Two-electron density-matrix bounds for 1H-tetrazole (CH₂N₄) with C–H1 at 1.6 Å, (8e, 8o)

The model geometry is planar Cs, with these bond lengths in Å: C–N1 1.30; C–N4 1.35; N1–N2 1.33; N2–N3 1.26; N3–N4 1.34; C–H1 1.07; N4–H2 1.01. Angles: N1–C–N4 108°, N3–N4–C 107°, H1–C–N4 125°, H2–N4–C 131°. From there C–H1 is set to 1.6 Å, the pieces moving rigidly. H is the Coulomb Hamiltonian of 8 electrons in the 8 natural orbitals of a ¹A′ CASSCF/6-31G solution, with 14 inner orbitals (13 a′, 1 a″) kept full. This finite model is defined by its integrals in double precision, and its lower bounds say nothing about the continuum.

Orbitals (Cs labels; main atomic weights):
1 (a′): σ(N2–N3); N2 2p 45%, N3 2p 45%
2 (a″): π(C–N1, N1–N2); N1 2p 44%, N2 2p 37%
3 (a′): σ(C–H1); H1 1s 44%, C 2p 38%
4 (a″): π(C–N1, N2–N3); N3 2p 40%, C 2p 27%, N2 2p 18%
5 (a′): σ*(C–H1); H1 1s 55%, C 2p 25%
6 (a″): π*(N2–N3, N3–N4); N3 2p 42%, N2 2p 30%
7 (a″): π*(C–N1, N1–N2); N1 2p 41%, C 2p 38%
8 (a′): σ*(N2–N3); N2 2p 34%, N3 2p 31%, N3 2s 15%

The determinant Φ with occupations |22220000⟩ lies at −256.4870 hartree. E is H's lowest singlet eigenvalue, in millihartree (mEh) from there, and −E will be called the correlation energy. How closely does each positivity condition bound E, and what does it forbid?

Energy bounds are rounded outwards (lower ones down, upper ones up). The gaps and percentages that follow come from the printed numbers, and are rounded down where marked ≥.

⟨H⟩ is linear in the one- and two-electron density matrices (the moments), so its minimum under conditions that every state obeys is a lower bound, here certified in interval arithmetic. The minimizing moments are called the optimum. With annihilators a, occupations n = a†a and their total N, ⟨B†B⟩ ≥ 0 for any linear combination B of monomials aa (D), a†a† (Q) or a†a (G). For aaa (T1) or a†aa (T2), the three-electron terms cancel in ⟨B†B + BB†⟩ ≥ 0. The moments are spin-invariant, and obey the sum rules ⟨X(N − 8)⟩ = ⟨XS_z⟩ = 0 for X = 1 or a†a. So the 8 electrons form 10 singlet and 18 triplet pairs, as do the 8 holes. The 580 distinct moments fill blocks of these sizes.
operators | A′ | A″
D, Q, spin 0 | 20 | 16
D, Q, spin 1 | 12 | 16
G, spin 0 | 32 | 32
G, spin 1 | 32 | 32
T1, spin 1/2 | 84 | 84
T1, spin 3/2 | 28 | 28
T2, spin 1/2 | 256 | 256
T2, spin 3/2 | 112 | 112

H couples Φ by V = 173 mEh to a function with occupations |22022000⟩ that lies Δ = 811 above it, so those two alone reach about Δ/2 − √(V² + Δ²/4) = −35. Full CI (900 ¹A′ functions) gives a state Ψ with the leading weights |22220000⟩ 0.878, |22022000⟩ 0.036, |22200200⟩ 0.016, |21210110⟩ 0.012, |20220020⟩ 0.0099, |21210020⟩ 0.0075 and occupations 1.975, 1.940, 1.916, 1.912, 0.084, 0.077, 0.071, 0.025. Ψ proves E ≤ −143.984 and is numerically exact, so a lower bound's gap to that is its own slack. Among cheaper upper bounds, CISD (81 functions) gives −132.0, CISDT (289 functions) gives −132.7 and CISDTQ (611 functions) gives −143.56.

In the ladder, Pauli caps each spin orbital at one electron. An eigenvalue is the least value of a condition's mean square over B with coefficients of norm 1, and the last column has those below −10⁻⁵ of the next two conditions, at each optimum.
conditions | E ≥ | gap | gap over −E | seconds | eigenvalues
D | −4959 | 4815.016 | 3344% | 0.2 | Q −3.0, G −12
D+Pauli | −3241 | 3097.016 | 2151% | 0.2 | Q −1.0, G −5.7
DQ | −1461 | 1317.016 | 915% | 0.3 | G −3.0, T1 −0.50
DG | −160.43 | 16.446 | 11% | 0.4 | Q −0.045, T1 −0.045
DQG | −156.74 | 12.756 | 8.9% | 0.4 | T1 −0.012, T2 −0.022
DQG+T1 | −147.11 | 3.126 | 2.2% | 0.9 | T2 −0.0030
DQG+T2 | −144.514 | 0.530 | 0.37% | 6.2 | –
DQG+T1+T2 | −144.514 | 0.530 | 0.37% | 5.3 | –

D alone lets orbital 1 [σ(N2–N3)] hold 3.99 electrons, and Pauli closes 36% of the D gap.

The D+Pauli optimum violates Q, for example on orbital 1 [σ(N2–N3)]. For B = a†₁↑a†₁↓, B†B = (1−n₁↑)(1−n₁↓) = 1 − n₁↑ − n₁↓ + n₁↑n₁↓ has the mean 0.006 in Ψ, but −0.995 in that optimum. In all, Q closes 57% of the D+Pauli gap. Imposing this inequality alone gives E ≥ −2784, or 26% of the gain from Q.

The DQ optimum violates G, for example on orbitals 2 [π(C–N1, N1–N2)], 4 [π(C–N1, N2–N3)], 6 [π*(N2–N3, N3–N4)] and 7 [π*(C–N1, N1–N2)]. Take B₁ = a†₂↑a₄↑ and B₂ = a†₇↑a₆↑.
rounded mean of | Ψ | DQ
B₁†B₁ = (1−n₂↑)n₄↑ = n₄↑ − n₂↑n₄↑ | 0.028 | 0.267
B₂†B₂ = n₆↑(1−n₇↑) = n₆↑ − n₆↑n₇↑ | 0.036 | 0.267
B₁†B₂ = a†₄↑a₂↑a†₇↑a₆↑ = a†₄↑a†₇↑a₆↑a₂↑ | 0.009 | 1.093
In the last column the cross term's size exceeds the Cauchy–Schwarz limit √(0.267×0.267) = 0.267. For B = B₁ − B₂, ⟨B†B⟩ = 0.267 + 0.267 − 2×1.093 = −1.652, against 0.046 in Ψ. In all, G closes 99.0% of the DQ gap. Imposing this 2×2 block alone gives E ≥ −1422, or 3.0% of the gain from G. All of G on these 4 orbitals gives E ≥ −1307, or 12% of that gain.

The DG optimum violates Q, for example on orbitals 1 [σ(N2–N3)], 3 [σ(C–H1)] and 5 [σ*(C–H1)]. Take B₁ = a†₁↑a†₁↓ and B₂ = a†₃↑a†₅↓.
rounded mean of | Ψ | DG
B₁†B₁ = (1−n₁↑)(1−n₁↓) = 1 − n₁↑ − n₁↓ + n₁↑n₁↓ | 0.006 | 0.006
B₂†B₂ = (1−n₃↑)(1−n₅↓) = 1 − n₃↑ − n₅↓ + n₃↑n₅↓ | 0.002 | 0.001
B₁†B₂ = a₁↓a₁↑a†₃↑a†₅↓ = a†₃↑a†₅↓a₁↓a₁↑ | 0.000 | 0.015
In the last column the cross term's size exceeds the Cauchy–Schwarz limit √(0.006×0.001) = 0.002. For B = B₁ − B₂, ⟨B†B⟩ = 0.006 + 0.001 − 2×0.015 = −0.023, against 0.008 in Ψ. In all, Q closes 22% of the DG gap. Imposing this 2×2 block alone gives E ≥ −160.41, or 0.5% of the gain from Q. All of Q on these 3 orbitals gives E ≥ −160.41, or 0.5% of that gain.

The DQG optimum violates T1, for example on orbitals 2 [π(C–N1, N1–N2)], 4 [π(C–N1, N2–N3)] and 7 [π*(C–N1, N1–N2)]. For B = a₇↑a₄↑a₂↑ (braces are anticommutators), {B†, B} = n₂↑n₄↑n₇↑ + (1−n₂↑)(1−n₄↑)(1−n₇↑) = 1 − n₂↑ − n₄↑ − n₇↑ + n₂↑n₄↑ + n₂↑n₇↑ + n₄↑n₇↑ has the mean 0.001 in Ψ, but −0.004 in that optimum. In all, T1 closes 75% of the DQG gap. Imposing this inequality alone gives E ≥ −156.57, or 1.8% of the gain from T1. All of T1 on these 3 orbitals gives E ≥ −156.41, or 3.4% of that gain.

The DQG optimum violates T2, for example on orbitals 3 [σ(C–H1)], 4 [π(C–N1, N2–N3)], 5 [σ*(C–H1)] and 7 [π*(C–N1, N1–N2)]. Take B₁ = a†₄↓a₇↑a₃↑ and B₂ = a†₃↓a₅↑a₃↑.
rounded mean of | Ψ | DQG
{B₁†, B₁} = n₃↑(1−n₄↓)n₇↑ + (1−n₃↑)n₄↓(1−n₇↑) = n₄↓ − n₃↑n₄↓ + n₃↑n₇↑ − n₄↓n₇↑ | 0.0488 | 0.0366
{B₂†, B₂} = n₃↑(1−n₃↓)n₅↑ + (1−n₃↑)n₃↓(1−n₅↑) | 0.0025 | 0.0002
{B₁†, B₂} = −[n₃↑ + (1−n₃↑)]a†₃↓a†₇↑a₅↑a₄↓ = −a†₃↓a†₇↑a₅↑a₄↓ | 0.0080 | 0.0135
In the last column the cross term's size exceeds the Cauchy–Schwarz limit √(0.0366×0.0002) = 0.0027. For B = B₁ − 2B₂, ⟨B†B + BB†⟩ = 0.0366 + 4×0.0002 − 4×0.0135 = −0.0166, against 0.0268 in Ψ. In all, T2 closes 96% of the DQG gap. Imposing this 2×2 block alone gives E ≥ −156.24, or 4.1% of the gain from T2. All of T2 on these 4 orbitals gives E ≥ −155.43, or 11% of that gain.

The DQG+T1 optimum violates T2, for example on orbitals 2 [π(C–N1, N1–N2)], 5 [σ*(C–H1)], 6 [π*(N2–N3, N3–N4)] and 7 [π*(C–N1, N1–N2)]. Take B₁ = a†₇↓a₆↑a₂↑, B₂ = a†₆↓a₇↑a₂↑, B₃ = a†₇↓a₇↑a₂↑ and B₄ = a†₅↓a₅↑a₂↑.
rounded mean of | Ψ | DQG+T1
{B₁†, B₁} = n₂↑n₆↑(1−n₇↓) + (1−n₂↑)(1−n₆↑)n₇↓ = n₇↓ + n₂↑n₆↑ − n₂↑n₇↓ − n₆↑n₇↓ | 0.03869 | 0.03761
{B₂†, B₂} = n₂↑(1−n₆↓)n₇↑ + (1−n₂↑)n₆↓(1−n₇↑) | 0.01757 | 0.01701
{B₃†, B₃} = n₂↑n₇↑(1−n₇↓) + (1−n₂↑)(1−n₇↑)n₇↓ | 0.01150 | 0.01139
{B₄†, B₄} = n₂↑n₅↑(1−n₅↓) + (1−n₂↑)(1−n₅↑)n₅↓ | 0.00264 | 0.00380
{B₁†, B₂} = −[n₂↑ + (1−n₂↑)]a†₆↑a†₆↓a₇↓a₇↑ = −a†₆↑a†₆↓a₇↓a₇↑ | −0.00852 | −0.00872
{B₁†, B₃} = [n₂↑(1−n₇↓) − (1−n₂↑)n₇↓]a†₆↑a₇↑ = (n₂↑ − n₇↓)a†₆↑a₇↑ | 0.00500 | 0.00537
{B₁†, B₄} = [n₂↑ + (1−n₂↑)]a†₅↓a†₆↑a₇↓a₅↑ = a†₅↓a†₆↑a₇↓a₅↑ | 0.00119 | 0.00159
{B₂†, B₃} = −[n₂↑n₇↑ − (1−n₂↑)(1−n₇↑)]a†₇↓a₆↓ = (1 − n₂↑ − n₇↑)a†₇↓a₆↓ | 0.00886 | 0.00894
{B₂†, B₄} = [n₂↑ + (1−n₂↑)]a†₅↓a†₇↑a₆↓a₅↑ = a†₅↓a†₇↑a₆↓a₅↑ | 0.00119 | 0.00159
{B₃†, B₄} = [n₂↑ + (1−n₂↑)]a†₅↓a†₇↑a₇↓a₅↑ = a†₅↓a†₇↑a₇↓a₅↑ | −0.00179 | −0.00216
For B = 2B₁ + 4B₂ − 5B₃ − 5B₄, the last column gives ⟨B†B + BB†⟩ = 4×0.03761 + 16×0.01701 + 25×0.01139 + 25×0.00380 − 16×0.00872 − 20×0.00537 − 20×0.00159 − 40×0.00894 − 40×0.00159 − 50×0.00216 = −0.00557, against 0.03776 in Ψ. In all, T2 closes 83% of the DQG+T1 gap. Imposing this 4×4 block alone gains next to nothing. All of T2 on these 4 orbitals gives E ≥ −147.07, or 1.5% of the gain from T2.

The optima's moments, here and above, are uncertified. In this selection, n with no arrow counts both spins, and S is an orbital's spin.
rounded mean of | Ψ | DQG+T1+T2 | DQG+T1 | DQG | DQ
n₁ | 1.975 | 1.975 | 1.974 | 1.973 | 1.000
n₂ | 1.940 | 1.939 | 1.938 | 1.928 | 1.000
n₃ | 1.916 | 1.916 | 1.914 | 1.910 | 1.000
n₄ | 1.912 | 1.912 | 1.909 | 1.901 | 1.000
n₅ | 0.084 | 0.084 | 0.087 | 0.091 | 1.000
n₆ | 0.077 | 0.078 | 0.080 | 0.090 | 1.000
n₇ | 0.071 | 0.072 | 0.073 | 0.080 | 1.000
n₈ | 0.025 | 0.025 | 0.027 | 0.027 | 1.000
a†₅↑a†₅↓a₃↓a₃↑ | −0.193 | −0.193 | −0.194 | −0.197 | 0.000
a†₆↑a†₆↓a₄↓a₄↑ | −0.128 | −0.128 | −0.130 | −0.150 | 0.003
a†₇↑a†₇↓a₂↓a₂↑ | −0.103 | −0.103 | −0.106 | −0.128 | 0.044
S₂·S₄ | −0.016 | −0.016 | −0.015 | −0.012 | −0.209
S₂·S₆ | −0.009 | −0.009 | −0.011 | −0.013 | 0.507

So −144.514 ≤ E ≤ −143.984. CISD provably holds at least 132.0/156.74 ≥ 84.2% of the correlation energy by DQG, and 132.0/144.514 ≥ 91.3% by DQG+T1+T2.